Bose–Hubbard model on the triangular lattice at filling 1/2

Each site of the infinite triangular lattice holds any number of bosons, n = b†b. A site has 6 neighbours.
H = −Σ_⟨ij⟩ K_ij + Σ u_i, with K_ij = b_i†b_j + h.c. and u = 15n(n − 1).
Bound e, the lowest energy per site at mean density ⟨n⟩ = 1/2.

Bounds and percentage ranges are rounded outwards (lower ends down, upper ends up), and the tail's coefficients down. Gaps and other percentages come from the printed numbers.

Anderson's bound writes H as a sum of overlapping cluster Hamiltonians h, each at least its lowest level. Single bonds need no chemical potential here. Each h conserves N = Σ n, so small N can be diagonalized (levels at or near the minimum are rounded down, to certified floors). For the tail of large N, h is bounded by a sum of one-site floors, since ±K_ij ≤ n_i + n_j.
A bond has h = −K₁₂ + (1/6)(u₁ + u₂). On |1, 1⟩, |2, 0⟩ (symmetrized) it is [0, −2; −2, 5]. For N = 0…2 the lowest levels are 0, −1.0001, −0.702. For whole n the floor is 2.5n² − 3.5n ≥ 3n − 4 on each end, so h ≥ 3N − 8, which is at least 1 from N = 3 on. So e ≥ 3 × (−1.0001) ≥ −3.001.

For the star of bonds around a site, let h be 0.52u + 0.73n at the centre, plus the mean of 0.48u + 0.67n − 3K over its 6 neighbours. For N = 0…8 the lowest levels are 0, −0.842, −1.204, −1.3639, −1.3644, −1.205, −0.844, −0.036, 1.744. For whole n the floor is 7.8n² − 10.07n ≥ 2n − 4.27 on the centre and 1.2n² − (953/600)n ≥ 2n − 2.3884 on each of 6 tips, so h ≥ 2N − 18.6004, which is at least −0.6004 from N = 9 on. The stars add up to H with u replaced by u + 1.4n, so e ≥ −0.7 − 1.3644 ≥ −2.065.

Trial states bound e from above. The best Gutzwiller product of one-site states that was found has probabilities P(0), P(1), … ≈ 0.510, 0.480, 0.010, <0.001, … with |⟨b⟩| = 0.59. From its unrounded amplitudes, on-site energy 0.303 and hopping −2.115 give e ≤ −1.812. Products of clusters of 2 sites, holding 1/6 of the bonds, give −1.823. Those of 3 sites, holding 1/3 of the bonds, give −1.838. Those of 4 sites, holding 5/12 of the bonds, give −1.846.

In the table, a cluster's bonds first have equal weights within a class, each with its share of its ends. Then each u, n and bond gets its own weight. The chemical potential is optimized for every entry. Sectors up to the listed N are certified one by one, on symmetric states, which hold the lowest level by Perron–Frobenius. A double star is a bond and every bond that touches it. A star's rim is the bonds among its tips. Gaps from the reweighted bounds to −1.846 are relative to T = 2.14, the size of the hopping energy in the cluster product.
clusters | sites | N ≤ | states in the largest sector | e ≥ (equal) | e ≥ (reweighted) | gap | seconds
bonds | 2 | 24 | 13 | −3.001 | −3.001 | 54% | 0.05
triangles | 3 | 5 | 5 | −2.317 | −2.317 | 22% | 0.02
two triangles on one bond | 4 | 6 | 30 | −2.317 | −2.306 | 21% | 0.07
stars | 7 | 10 | 125 | −2.065 | −2.065 | 10% | 0.1
stars with their rims | 7 | 10 | 772 | −2.088 | −2.063 | 10% | 0.3
double stars | 10 | 14 | 22913 | −2.037 | −2.028 | 8.5% | 4

Once averaged over the lattice's symmetries, a state has the same ⟨n⟩, ⟨u⟩ and ⟨K⟩ throughout each class, and reweighting exploits that. The optimum of the equally weighted double stars has these uncertified averages:
part | averages | its best share of the class's u or K
α: 2 sites of degree 6 | ⟨n⟩ = 0.50, ⟨u⟩ = 0.279 | 0.61
β: 6 sites of degree 1 | ⟨n⟩ = 0.50, ⟨u⟩ = 0.247 | 0.23
γ: 2 sites of degree 2 | ⟨n⟩ = 0.49, ⟨u⟩ = 0.259 | 0.16
1 bond α–α | ⟨K⟩ = 0.71 | 0.19
6 bonds α–β | ⟨K⟩ = 0.78 | 0.49
4 bonds α–γ | ⟨K⟩ = 0.76 | 0.32
After reweighting, ⟨u⟩ = 0.268 on sites and ⟨K⟩ = 0.77 on bonds. Leaving the weights of n, of u or of the bonds unoptimized gives −2.028, −2.030 or −2.037. With all weights free, also making equivalent sites agree on every P(n) up to n = 4 adds nothing visible. At the reweighted optimum (−2.028) the 10-site cluster has N = 5, and P(n) ≈ 0.509, 0.482, 0.009, <0.001, … on a site of degree 6, against 0.510, 0.480, 0.010, <0.001, … in the cluster product. Thus −2.028 ≤ e ≤ −1.846, and the Gutzwiller bound is too high by 1.5% to 11% of T.

With the hopping scaled by s, using reweighted stars with their rims:
s | e ≥ | Gutzwiller e ≤ | its largest |⟨b⟩|
1/4 | −0.457 | −0.394 | 0.53
1/2 | −0.957 | −0.827 | 0.55
3/4 | −1.494 | −1.301 | 0.57
5/4 | −2.658 | −2.357 | 0.61
3/2 | −3.276 | −2.931 | 0.63
2 | −4.564 | −4.150 | 0.65
As e is concave in s, the true hopping energy at s = 1 is at least (−4.564 + 1.846)/1 = −2.718 and at most (−1.846 + 0.457)/0.75 = −1.852.